Lower bounds from spin-reflection positivity for a C₁₁H₁₁ radical with one hexagon in the extended Hubbard model

The molecule is C₁₁H₁₁, with the SMILES [CH2]C(=C)C=C1C=CC=CC1=C. Its 11 carbons, numbered in that order, have one π orbital each, and the 11 bonds are 1–2–3, 4–5–…–11, 2–4 and 5–10. The Hamiltonian is H = −t Σ hᵢⱼ + U Σ nᵢ↑nᵢ↓ + V Σ (nᵢ − 1)(nⱼ − 1), where hᵢⱼ = Σσ (c†ᵢσ cⱼσ + h.c.) hops along a bond. Here t = 1, U = 4 and V = 1.5 on the bonds, so energies are in units of t.

E(M) is the lowest energy of this finite lattice model with 11 π electrons and Sᶻ = M, that is, with total spin at least M. We certify these energies and the spin gap.

Bounds are rounded outwards (lower ones down, upper ones up), unless marked ≈. Differences and percentages come from the printed numbers.

Atoms 1, 3, 4, 6, 8 and 10 form one sublattice, against five in the other, and we start from half the difference, M = 1/2. Exchange particles and holes for the down spins, with a sign on one sublattice. A state becomes a 462×462 matrix W, indexed by the occupations a of six up electrons and b of six down holes. H acts as L(W) = TW + WT + D∘W, where T is the spinless hopping, ∘ multiplies entries, and D(a, b) = ½Σᵢⱼ Vᵢⱼ(aᵢ − bᵢ)(aⱼ − bⱼ) with Vᵢᵢ = 4. Moving one electron from atom 1 to 2 costs D = 4 − 1.5 = 2.5. The matrix V has no eigenvalue below 0.62, so the cross term −a·Vb is minus a Gram matrix.

Replacing a Hermitian W by |W| can't raise that term and changes no other, so some lowest state has W₀ ⪰ 0 (Lieb). If W ≻ 0 and L(W) ⪰ eW, then E(1/2) tr(W₀W) = tr(W₀L(W)) ≥ e tr(W₀W). This matrix form of Barta's bound needs only 462×462 factorizations for 213,444 amplitudes. The Hückel levels are ±2.249, ±1.751, ±1.263, ±1.102, ±0.258 and 0. W = 1 has L(W) = 2T, so the lowest six give e ≈ 2×(−6.623) = −13.246. The best determinant found gives −6.97146 and a converged Lanczos vector −7.86389. Errors below are measured from the latter, as shares of the correlation energy between the two, 0.89243.

The matrix exp(−βT) is a projected spin-density-wave state, and multiplying its entries by exp(−gD), a Jastrow factor, keeps it positive. With tr W² = 1 and δ = 10⁻⁷ added to the diagonal, the largest e and the Rayleigh quotient bracket E(1/2) (a dash is below −100):

β | g = 0 | g = 0.05 | g = 0.1 | g = 0.2 | g = 0.3
0.3 | [−9.9, −5.3] | [−10.2, −4.9] | [−10.4, −4.5] | [−10.9, −3.7] | [−11.4, −3.0]
0.5 | [−10.1, −6.7] | [−9.2, −6.4] | [−9.4, −6.1] | [−10.0, −5.3] | [−10.5, −4.5]
0.7 | [−27, −7.14] | [−11.3, −7.16] | [−8.79, −7.02] | [−9.4, −6.4] | [−10.0, −5.6]
1.5 | [–, −6.7] | [−49, −7.26] | [−21, −7.58] | [−9.2, −7.66] | [−9.7, −7.23]
3 | [–, −6.2] | [−65, −6.92] | [−31, −7.37] | [−15.6, −7.71] | [−11.9, −7.49]
10 | [–, −5.9] | [−81, −6.6] | [−62, −7.17] | [−59, −7.58] | [−50, −7.44]

The best lower bound here, at β = 0.7 and g = 0.1, errs by 104%, and the best upper bound, at β = 3 and g = 0.2, by 17%. The latter state's own lower bound is worse than that of W = 1. Lanczos vectors grown from W = 1 needn't be positive, so δ is tuned for their lower bounds.

steps | least eigenvalue of W | δ | E(1/2) ≥ | error | E(1/2) ≤ | error
4 | −0.03 | 0.1 | −10.08 | 248% | −6.591 | 143%
8 | −0.009 | 0.1 | −9.02 | 130% | −7.699 | 18%
12 | −0.001 | 0.03 | −9.49 | 182% | −7.819 | 5.0%
16 | −0.002 | 0.01 | −9.63 | 198% | −7.847 | 1.9%
24 | −4×10⁻⁴ | 0.01 | −9.63 | 198% | −7.8623 | 0.18%
32 | −10⁻⁴ | 0.001 | −8.24 | 42% | −7.86381 | 0.0090%

After 100 Lanczos steps, W's eigenvalues begin 0.802, 0.339, 0.233, 0.183 and 0.158, and one of the 462 is below 10⁻⁷. With δ = 10⁻⁹ it proves −7.86390 ≤ E(1/2) ≤ −7.86389, in 3.4 s. Other sectors go the same way.

M | size of W | free electrons | E(M) ≥ | E(M) ≤ | E(M) − E(M − 1)
1/2 | 462 | −13.246 | −7.8639 | −7.8638 | –
3/2 | 330 | −12.730 | −7.6039 | −7.6038 | [0.2599, 0.2601]
5/2 | 165 | −10.526 | −6.2548 | −6.2547 | [1.3490, 1.3492]
7/2 | 55 | −8.000 | −4.5492 | −4.5491 | [1.7055, 1.7057]
9/2 | 11 | −4.498 | −2.4817 | −2.4816 | [2.0674, 2.0676]
11/2 | 1 | 0.000 | 0.0000 | 0.0000 | [2.4816, 2.4817]

So the ground state is a doublet, and the lowest state of higher spin is 0.2599 to 0.2601 above it, against 0.516 for free electrons.